Charge transfer with four strictly correlated electrons on 7 sites of a face-centred cubic lattice

A finite lattice model has four electrons, at most one per site. With coordinates in units of 1/√2, the sites are A (2,0,0), B (1,1,0), C (3,1,0), D (1,0,1), E (0,1,1), F (2,1,1), G (1,1,2). The Coulomb pair energy 100/r is rounded to w = 100, 71, 58, 50, 45 at squared distances r² = 1, 2, 3, 4, 5. For 0 ≤ x ≤ 0.8 the mean occupations are ρ = A 1 − x, B 0.2 + x, C 0.7, D 0.6, E 0.4, F 0.6, G 0.5. A plan is a mixture of configurations (lists of occupied sites) with these means, and V(x) is the least mean repulsion of any plan.

The pair energies are
    B   C   D   E   F   G
A 100 100 100  58 100  58
B      71 100 100 100  71
C          58  45 100  50
D             100 100 100
E                  71 100
F                     100

Lower bounds. For a potential u on the sites, let c be the least of repulsion minus summed u over the 35 configurations. Averaging over a plan gives V(x) ≥ c + Σ u_i ρ_i(x), a line of slope u_B − u_A. Each u below is optimal at the stated x, and a configuration that attains c is in brackets.
1. At x = 0, u = (97, 68, 29, 84, 0, 108, 16) has c = 450 − 210 = 240 (ABCG) and Σuρ = 254.1 − 29x, so V ≥ 494.1 − 29x.
2. At x = 0.8, u = (42, 97, 0, 84, 42, 121, 42) has c = 529 − 302 = 227 (ABEF) and Σuρ = 222.2 + 55x, so V ≥ 449.2 + 55x.
3. Lines 1 and 2 cross at x ≈ 0.53, where u = (55, 55, 0, 55, 0, 79, 0) has c = 450 − 110 = 340 (ABCG) and Σuρ = 146.4, so V ≥ 486.4.
4. Lines 1 and 3 cross at x ≈ 0.27, where u = (71, 55, 16, 71, 0, 95, 16) has c = 450 − 158 = 292 (ABCG) and Σuρ = 200.8 − 16x, so V ≥ 492.8 − 16x.
5. Lines 2 and 3 cross at x ≈ 0.68, where u = (42, 55, 0, 42, 0, 79, 0) has c = 450 − 97 = 353 (ABCG) and Σuρ = 125.6 + 13x, so V ≥ 478.6 + 13x.

Upper bounds. At both ends, and wherever the highest line changes, a plan attains it:
x = 0: 0.3 ACDG + 0.2 ACEF + 0.2 ADEF + 0.1 ABCG + 0.1 ABFG + 0.1 ACDF costs 0.3·466 + 0.2·474 + 0.2·529 + 0.1·450 + 0.1·529 + 0.1·558 = 494.1.
Lines 1 and 4, x = 1.3/13 = 0.1: 0.3 ACDG + 0.2 ACEF + 0.2 ADEF + 0.1 ABCG + 0.1 ABFG + 0.1 BCDF costs 0.3·466 + 0.2·474 + 0.2·529 + 0.1·450 + 0.1·529 + 0.1·529 = 491.2.
Lines 4 and 3, x = 6.4/16 = 0.4: 0.3 BCDG + 0.2 ACEF + 0.2 ADEF + 0.1 ABCG + 0.1 ABFG + 0.1 BCDF costs 0.3·450 + 0.2·474 + 0.2·529 + 0.1·450 + 0.1·529 + 0.1·529 = 486.4.
Lines 3 and 5, x = 7.8/13 = 0.6: 0.4 BCDG + 0.2 ABEF + 0.1 ABFG + 0.1 ACEF + 0.1 BCDF + 0.1 CDEF costs 0.4·450 + 0.2·529 + 0.1·529 + 0.1·474 + 0.1·529 + 0.1·474 = 486.4.
Lines 5 and 2, x = 29.4/42 = 0.7: 0.4 BCDG + 0.2 ABEF + 0.1 ABFG + 0.1 BCDF + 0.1 BCEF + 0.1 CDEF costs 0.4·450 + 0.2·529 + 0.1·529 + 0.1·529 + 0.1·487 + 0.1·474 = 487.7.
x = 0.8: 0.4 BCDG + 0.2 BCEF + 0.1 ABEF + 0.1 ABFG + 0.1 BCDF + 0.1 BDEF costs 0.4·450 + 0.2·487 + 0.1·529 + 0.1·529 + 0.1·529 + 0.1·571 = 493.2.
Mixing neighbouring plans attains it in between, so V is exact throughout. Its greatest sag below its end-to-end chord is 7.25, and relative to that the largest gap was 108% with 2 lines, 30% with 3 and 14% with 4.

At a kink two potentials are optimal, so their difference stops a combination of counts n from fluctuating:
x | slope | in every optimal plan
0.1 | −29 → −16 | n(EG) − n(A) = 0
0.4 | −16 → 0 | n(BE) = 1
0.6 | 0 → 13 | n(AD) = 1
0.7 | 13 → 55 | n(AC) = 1
For any bias b between 13 and 55, V(x) − bx is least at x = 0.7.